Lehmann's bounds on two ³Σu⁺ levels of He₃⁴⁺ (line, R = 2 bohr)

Two electrons move in the continuum around fixed nuclei: He(1), He(2) and He(3) lie on a line in that order, with spacing R, where R = 2. In atomic units Ĥ = h₁ + h₂ + 1/r₁₂, with h = −∇²/2 − 2/r_He(1) − 2/r_He(2) − 2/r_He(3). Energies omit the nuclear repulsion, 2·4/2 + 4/4 = 5. The point group is D∞h, of whose rotations about the z axis only multiples of 45° are used to sort the states. In the sector ³Σu⁺ (transforming like z), the levels are E₀ ≤ E₁ ≤ …, with each multiplet counted once. Enclose the lowest few together.

Energy bounds are rounded outwards (lower ones and ρ down, upper ones up), and certified gaps are rounded up. The height above E₀ and its percentage come from the printed bounds.

The states of h below −1.11 are counted by the eigenvalues above 1 of its Birman–Schwinger kernel. Expanding that in 1518 Sturmians, with a bound on the rest, shows that eigenvalue number 18 is at most 0.971, so there are only 17: 4×σg + 3×σu + 3×πu + πg + δg. Gaussian orbitals |i⟩ approximate those, and σg + πg + σu + πu more allow for correlation. Bounds on their residuals prove h ≥ Σ eᵢ|i⟩⟨i| − 1.11(1 − P), where P projects on all 23. These are the main ones used below, with their radius about the centre of charge, their mean inverse distance from each kind of centre (which shows where they sit) and their e:

orbital | √⟨r²⟩ | ⟨1/r_He(1)⟩ | ⟨1/r_He(2)⟩ | e
1σg | 1.07 | 0.59 | 1.79 | −4.063
1σu | 2.04 | 1.12 | 0.54 | −3.536
2σg | 1.99 | 1.09 | 0.83 | −3.349
2σu | 2.0 | 0.63 | 0.72 | −1.824
3σg | 2.4 | 0.42 | 0.66 | −1.787
3σu | 3.4 | 0.44 | 0.34 | −1.457
4σg | 3.5 | 0.43 | 0.43 | −1.415

Without repulsion a configuration has its bare energy, the sum of its e. A state with an electron outside P is only known to lie above −4.063 − 1.11 = −5.173, a ceiling on every bound from these orbitals. Bazley's projection restores part of the repulsion: by Cauchy–Schwarz, 1/r₁₂ is at least the operator that is (Q r₁₂ Q)⁻¹ on a set Q of configurations and 0 elsewhere, so that replacement lowers every level.

Alone in Q, a configuration is lifted by 1/⟨r₁₂⟩, which is less than its true ⟨1/r₁₂⟩, while the others stay at their bare energies. The lowest few are:

sector | configuration | bare | ⟨r₁₂⟩ | bare + 1/⟨r₁₂⟩ | ⟨1/r₁₂⟩
³Σu⁺ | 1σg 1σu | −4.063 − 3.536 = −7.599 | 2.423 | −7.19 | 0.470
³Σu⁺ | 1σu 2σg | −3.536 − 3.349 = −6.885 | 3.586 | −6.61 | 0.324
³Σu⁺ | 1σg 2σu | −4.063 − 1.824 = −5.887 | 2.104 | −5.41 | 0.582
³Σu⁺ | 1σg 3σu | −4.063 − 1.457 = −5.520 | 3.361 | −5.22 | 0.339
³Σu⁺ | 1σu 3σg | −3.536 − 1.787 = −5.323 | 2.966 | −4.99 | 0.387
³Σu⁺ | 2σg 2σu | −3.349 − 1.824 = −5.173 | 2.707 | −4.80 | 0.504
³Σu⁺ | 1σu 4σg | −3.536 − 1.415 = −4.951 | 3.675 | −4.68 | 0.370

That projection supplies a ρ ≤ Eₙ. Take the lowest n Ritz functions ψ of K correlated Gaussians, with upper bounds λ and residuals r = (Ĥ − λ)ψ. If their matrix of (Ĥ − x)(Ĥ − ρ) has k negative eigenvalues, then at least k levels lie between x and ρ, so Eₙ₋ₖ > x. That is Lehmann's bound. Even with half its kinetic energy, h is certified to stay above −6.8. So with T the electrons' kinetic energy and any s > 0, Ĥ + c ≥ (T + s)/2 for c = 13.6 + s/2. Dividing the product by Ĥ + c gives a weighted bound, in which (ρ + c)μ takes the place of ‖r‖² when x is near λ, for a certified μ ≥ 2⟨r|(T + s)⁻¹|r⟩. For comparison, "one by one" estimates the gap from applying that to single functions from the top down, each taking as its ρ the better of the result for the level above and Bazley's bound on it.

³Σu⁺ has 5·4 (σg⊗σu) + 4·2 (πu⊗πg) = 28 configurations. With Q made from the lowest orbitals:

orbitals | size of Q | E₀ ≥ | E₁ ≥ | E₂ ≥
2 | 1 | −7.187 | −6.885 | −5.887
3 | 2 | −7.175 | −6.578 | −5.887
7 | 6 | −7.166 | −6.562 | −5.520
11 | 13 | −7.164 | −6.561 | −5.399
17 | 15 | −7.164 | −6.560 | −5.399
20 | 21 | −7.164 | −6.560 | −5.395
23 | 28 | −7.161 | −6.557 | −5.377

Take n = 2, ρ = −5.377, s = 5 and c = 16.1. In brackets is each Ritz value's gap to its weighted lower bound, with both rounded outwards:

K | λ₀ | λ₁ | seconds
8 | −7.112 (0.387) | −6.502 (0.621) | 0.3
16 | −7.143 (0.106) | −6.540 (0.143) | 0.6
32 | −7.1515 (0.0162) | −6.5479 (0.0272) | 1.6
64 | −7.1526 (0.0016) | −6.5491 (0.0025) | 5.6
128 | −7.15277 (0.00016) | −6.54929 (0.00024) | 20
256 | −7.152786 (0.000014) | −6.549299 (0.000027) | 76

At K = 256, the certified gaps compare with the estimates from the matrix's diagonal alone:

level | ‖r‖²/(ρ − λ) | unweighted gap | μ(ρ + c)/(ρ − λ) | weighted gap | one by one
E₀ | 0.0942/1.775786 ≈ 0.053 | 0.054 | 2.14×10⁻⁶·10.723/1.775786 ≈ 1.3×10⁻⁵ | 0.000014 | 3.4×10⁻⁵
E₁ | 0.112/1.172299 ≈ 0.096 | 0.096 | 2.77×10⁻⁶·10.723/1.172299 ≈ 2.5×10⁻⁵ | 0.000027 | 2.5×10⁻⁵

level | leading configurations (uncertified) | best enclosure | height above E₀
E₀ | 1σg 1σu 96% | [−7.152800, −7.152786] | —
E₁ | 1σu 2σg 96% | [−6.549326, −6.549299] | [0.603460, 0.603501] (±0.0034%)